Grand potential of free fermions on the fluorite net with two types of bond at T = 1

The infinite fluorite net has sites A, B and C in each cell (r₁,r₂,r₃). With a bare letter meaning cell 0, the bonds of type 1 are the translates of A–B, A–B(−1,0,0), A–B(0,−1,0) and A–B(0,0,−1); those of type 2 are the translates of B–C, B–C(−1,0,0), B–C(0,−1,0) and B–C(0,0,−1). Spinless fermions hop with the one-particle matrix h, whose elements are −3 on type 1 and −1 on type 2, with site energies 1 on A and −1 on B, C measured from the chemical potential. With Boltzmann's constant 1, bound W = −1/6 − T ln 2 − Ω, where Ω is the grand potential per site.

Bounds are rounded outwards (lower ones down, upper ones up), and the gaps between them come from the printed numbers. The factor by which the site weights grow is rounded up to a multiple of 1/2.

Over h's eigenvalues ε, Ω = ⟨ε⟩/2 − T⟨ln 2cosh(ε/2T)⟩. So W is the mean of g(x) = ln cosh((1/2)√x) over the spectrum of x = h². As a sum of T ln(1 + x/ν²) over Matsubara frequencies ν, g has derivatives of alternating sign. The absolute entries of h map the site weights (3, 3, 1) to (39, 43, 13), at most 29/2 times as much, so x ≤ 841/4.

Summing the squares in a row of hᵏ gives the diagonal of h²ᵏ.
At A, h²: 4×3² + 1² = 37; h⁴: 37² + 12×9² + 6×6² + 4×3² = 2593; h⁶: 4×213² + 12×60² + 37² + 12×30² + 12×9² + 6×6² + 4×3² = 238069; h⁸: 2593² + 12×1098² + 6×552² + 6×360² + 4×306² + 28×180² + 36×90² + 4×42² + 12×30² + 12×12² + 12×6² = 25390081.
At B, h²: 4×3² + 5×1² = 41; h⁴: 41² + 12×10² + 4×2² = 2897; h⁶: 4×213² + 4×73² + 12×60² + 49² + 12×30² + 12×20² + 12×12² + 12×10² = 266921; h⁸: 2897² + 12×1224² + 6×400² + 24×200² + 4×158² + 12×100² + 12×44² + 4×42² + 12×22² + 12×12² + 12×6² = 28548833.
At C, h²: 5×1² = 5; h⁴: 6×6² + 5² + 4×3² + 4×2² + 12×1² = 305; h⁶: 4×73² + 12×20² + 13² + 12×10² + 6×6² + 16×3² = 27845; h⁸: 6×552² + 4×306² + 305² + 4×180² + 4×158² + 12×126² + 24×90² + 12×44² + 6×40² + 12×30² + 12×22² + 24×20² + 12×10² = 2970401.

For k = 0, 1, …, the moments mₖ = ⟨xᵏ⟩ begin 1, 83/3, 5795/3, 532835/3, 56909315/3, 6650917043/3, 823966872419/3. The means of (841/4 − x)xᵏ begin 2191/12, 15541/4, 914085/4, 73492325/4, 7085688581/4, 765851247829/4.

A Gauss, Radau or Lobatto rule replaces the spectrum by a few weighted nodes with the same moments up to order K, fixing none, one or both ends of x's range as nodes. The others are the roots of a polynomial that is orthogonal under the weight which vanishes at those ends. The rule integrates a Hermite interpolant of g, whose remainder has one sign, so rules with a node at 0 give lower bounds and the others upper bounds.
K = 1: Lobatto gives 0.8684 g(0) + (332/2523) g(841/4), so W ≥ 0.862.
   Gauss gives g(83/3), so W ≤ 1.942.
K = 2: Radau gives 0.60374 g(0) + 0.39626 g(5795/83), so W ≥ 1.380.
   Radau gives 0.9662 g(21.28) + 0.03380 g(841/4) ≈ 1.568 + 0.222, so W ≤ 1.790.
K = 3: Lobatto gives 0.5542 g(0) + 0.436207 g(58.8176) + 0.009560 g(841/4) ≈ 0 + 1.3705 + 0.0627, so W ≥ 1.433.
   Gauss, from the roots of 656x² − 69845x + 665205, gives 0.799673 g(10.5742) + 0.20033 g(95.897) ≈ 0.7763 + 0.8420, so W ≤ 1.619.
K = 4: Radau, from the roots of 44347x² − 6815393x + 191151430, gives 0.4617 g(0) + 0.4407 g(36.91) + 0.09763 g(116.8) ≈ 0 + 1.034 + 0.460, so W ≥ 1.494.
   Radau, from the roots of x² − 92.634x + 719.59, gives 0.7528 g(8.559) + 0.24375 g(84.08) + 0.0034729 g(841/4) ≈ 0.619 + 0.949 + 0.023, so W ≤ 1.591.

Gaps are relative to the last row's midpoint, W ≈ 1.53, and some odd K are skipped.
K | W ≥ | W ≤ | gap/W
5 | 1.503 | 1.550 | 3.1%
6 | 1.516 | 1.543 | 1.8%
7 | 1.518 | 1.533 | 0.98%
8 | 1.5228 | 1.5304 | 0.50%
10 | 1.5249 | 1.5274 | 0.16%
12 | 1.52571 | 1.52646 | 0.049%
14 | 1.52597 | 1.52622 | 0.016%
These rules and 14 exact moments took 0.4 s. The high-temperature series begins with about 3.458 − 10.06 + 61.67 − 499.9 ≈ −444.8, with growing terms. At K = 8, knowing only x ≤ 841/2 gives W ≤ 1.5313, and having no ceiling W ≤ 1.5321, which multiply the gap by 1.1 and 1.2.

Now reverse the hopping's sign on the bond A–B and its translates.
At A, h²: 4×3² + 1² = 37; h⁴: 37² + 12×9² + 3×6² + 4×3² = 2485; h⁶: 3×207² + 195² + 3×60² + 6×54² + 3×48² + 37² + 6×30² + 6×24² + 12×9² + 3×6² + 4×3² = 213121.
At B, h²: 4×3² + 5×1² = 41; h⁴: 41² + 6×10² + 6×8² + 4×2² = 2681; h⁶: 3×207² + 195² + 3×60² + 3×55² + 6×54² + 49² + 3×48² + 6×30² + 6×24² + 3×20² + 19² + 3×16² + 6×12² + 6×10² + 6×8² + 6×6² + 6×2² = 226529.
At C, h²: 5×1² = 5; h⁴: 3×6² + 5² + 4×3² + 4×2² + 12×1² = 197; h⁶: 3×55² + 3×20² + 19² + 3×16² + 13² + 6×10² + 6×8² + 3×6² + 16×3² + 6×2² = 12833.
The moments become 1, 83/3, 5363/3, 452483/3, 44371811/3, 4768299923/3, …, first differing at m₂. With the same K for both models, it takes K = 6 to prove that this lowers Ω, by W ≥ 1.552 against the old bound, W ≤ 1.543.